A moment hierarchy for spins 3/2 on a heptagonal prism

All 14 sites have spin s = 3/2. H = Σ J Sᵢ·Sⱼ over 21 bonds:
J = 1 on the path 1–2–…–7, the path 8–9–…–14, 1–7, 1–8, 2–9, 3–10, 4–11, 5–12, 6–13, 7–14, 8–14
It has 2.7×10⁸ states and 28 site symmetries. Enclose its ground-state energy E₀.

Bounds are rounded outwards (lower ones down, upper ones up), and μ is rounded up. Gaps and percentages come from the printed bounds.

Luttinger–Tisza. The matrix J has det(x − J) = (x − 1)(x − 3)(x³ − 2x² − x + 1)²(x³ + 4x² + 3x − 1)². Its lowest eigenvalue is about −2.8019 (2-fold), so J + μ ⪰ 0 for μ = 2.802. Then H + ½Σ μSᵢ² is a sum of squares, and E₀ ≥ −½Σ μ s(s+1) = −½(14×2.802×3.75) ≥ −73.553. With s² instead, unentangled states have ⟨H⟩ ≥ −44.132.

Or split H into solvable pieces and their symmetry images, and add up the minima. S(A) sums the spins on the sites A:
  0.5 S₁·S(2,7,8) ≥ −0.5×(3/2)×(9/2 + 1) = −4.125 [14 images]
Pairs in several pieces get their full J: 2×0.5 = 1 on 1–2, 1–8 (and pairs equivalent by symmetry). So E₀ ≥ −14×4.125 = −57.75. Luttinger–Tisza's optimum would make 0.5 S₁·S(2,7,8) ≈ −5.3, below its minimum.

From above, couple spins of sizes a and b to c (a ⊗ b → c), step by step. In a coupled state Sᵢ acts as gᵢS(A) (projection theorem), with g = 1 at first. Joining A to B adds the energy K times the product S(A)·S(B), where K = Σ J gᵢgⱼ over the bonds between them:
  Align S(1,14) to 3: g = 1/2.
  Align S(2,8) to 3: g = 1/2.
  Align S(3,11) to 3: g = 1/2.
  Align S(4,12) to 3: g = 1/2.
  Align S(7,13) to 3: g = 1/2.
  S(2,8) with S₉, 3 ⊗ 3/2 → 3/2: product (3.75 − 12 − 3.75)/2 = −6, K = 2×1×(1/2) = 1, energy −6; g scales by (12 − 6)/3.75 = 8/5 and −3/5.
  S(1,14) with S(2,8,9), 3 ⊗ 3/2 → 3/2: product (3.75 − 12 − 3.75)/2 = −6, K = 3×1×(1/2)×(4/5) = 1.2, energy −7.2; g scales by (12 − 6)/3.75 = 8/5 and −3/5.
  S(1,2,8,9,14) with S(7,13), 3/2 ⊗ 3 → 3/2: product (3.75 − 3.75 − 12)/2 = −6, K = 3×1×(1/2)×(4/5) = 1.2, energy −7.2; g scales by (3.75 − 6)/3.75 = −3/5 and 8/5.
  S(1,2,7,8,9,13,14) with S₅, 3/2 ⊗ 3/2 → 3: product (12 − 3.75 − 3.75)/2 = 2.25, K = 0, energy 0; g scales by 1/2 and 1/2.
  S(1,2,5,7,8,9,13,14) with S₆, 3 ⊗ 3/2 → 3/2: product (3.75 − 12 − 3.75)/2 = −6, K = 1×(1/2) + 2×1×(2/5) = 1.3, energy −7.8; g scales by (12 − 6)/3.75 = 8/5 and −3/5.
  S(1,2,5…9,13,14) with S(4,12), 3/2 ⊗ 3 → 3/2: product (3.75 − 3.75 − 12)/2 = −6, K = 2×1×(1/2)×(4/5) + 1×(1/2)×(16/25) = 1.12, energy −6.72; g scales by (3.75 − 6)/3.75 = −3/5 and 8/5.
  S(1,2,4…9,12,13,14) with S₁₀, 3/2 ⊗ 3/2 → 3: product (12 − 3.75 − 3.75)/2 = 2.25, K = 1×(324/3125) = 324/3125, energy 729/3125; g scales by 1/2 and 1/2.
  S(1,2,4…10,12,13,14) with S(3,11), 3 ⊗ 3 → 0: product (0 − 12 − 12)/2 = −12, K = 1×(−216/3125)×(1/2) + 3×1×(2/5)×(1/2) + 2×1×(1/2)×(1/2) = 6659/6250, energy −39954/3125.
So E₀ ≤ −6 − 2×7.2 − 7.8 − 6.72 + 729/3125 − 39954/3125 = −47.472, with S = 0.

Matrix-product states of spin 0 keeping 10, 30, 100 and 300 multiplets (7 s) certify E₀ ≤ −52.632, −53.082, −53.104 and −53.104. From below, minimize ⟨H⟩ over moments that obey ⟨O†O⟩ ≥ 0 for O in a growing span of operators, and two commutator conditions that any ground state meets. Quadratics are Sᵢ·Sⱼ, Sᵢ×Sⱼ and the symmetric traceless tensors SᵢᵃSⱼᵇ (also with i = j). Gaps are relative to the best trial energy, −53.104:
  the identity and the 14 spins, which is Luttinger–Tisza with the best μ (7 moments, <0.1 s): E₀ ≥ −73.551, gap 39%
  + quadratics on the 21 bonds (58 moments, <0.1 s): E₀ ≥ −54.347, gap 2.3%
  + quadratics on 49 pairs within distance 2 (148 moments, 0.2 s): E₀ ≥ −54.061, gap 1.8%
  + quadratics on all 91 pairs (194 moments, 0.2 s): E₀ ≥ −53.842, gap 1.4%
  + ⟨[H, Sᵢ·Sⱼ×Sₖ]⟩ = 0 (194 moments, 0.2 s): E₀ ≥ −53.815, gap 1.3%
  + ⟨[O†, [H, O]]⟩ ≥ 0 (194 moments, 0.7 s): E₀ ≥ −53.616, gap 0.96%
  + Sᵢ(Sⱼ·Sₖ) and Sᵢ·Sⱼ×Sₖ on connected sites (725 moments, 2 s): E₀ ≥ −53.217, gap 0.21%
So −3.8013 ≤ E₀/14 ≤ −3.7931. Entanglement gains at least −44.132 + 53.104 = 8.972, and the enclosure's width, 0.113, is 1.3% of that.

The quadratics gain 19.709 in reaching −53.842. That bound falls to −55.392 (8% of the gain lost) without Sᵢ·Sⱼ, falls to −65.171 (57% of the gain lost) without Sᵢ×Sⱼ and falls to −53.873 (under 1% of the gain lost) without the tensors.

Uncertified mean ⟨Sᵢ·Sⱼ⟩ in the last relaxation (trial state in brackets):
  distance 1: −2.42 (−2.41) on 14 pairs like 1–2, −2.76 (−2.76) on 7 pairs like 1–8
  distance 2: 1.28 (1.26) on 14 pairs like 1–3, 1.95 (1.94) on 14 pairs like 1–9
  distance 3: −0.44 (−0.44) on 14 pairs like 1–4, −1.28 (−1.27) on 14 pairs like 1–10
  distance 4: 0.42 (0.42) on 14 pairs like 1–11
The pieces' gap of 8.7% arises as the trial state's unrounded correlations give 0.5 S₁·S(2,7,8) ≈ −3.79 against −4.125.

With ⟨H⟩ at most the trial energy, quadratics and commutators certify that in any ground state ⟨Sᵢ·Sⱼ⟩, averaged over the 14 pairs like 1–2, is in [−2.51, −2.35], below the unentangled limit −2.25. Likewise S(S+1) ≤ 2.6, so the total spin is at most 1.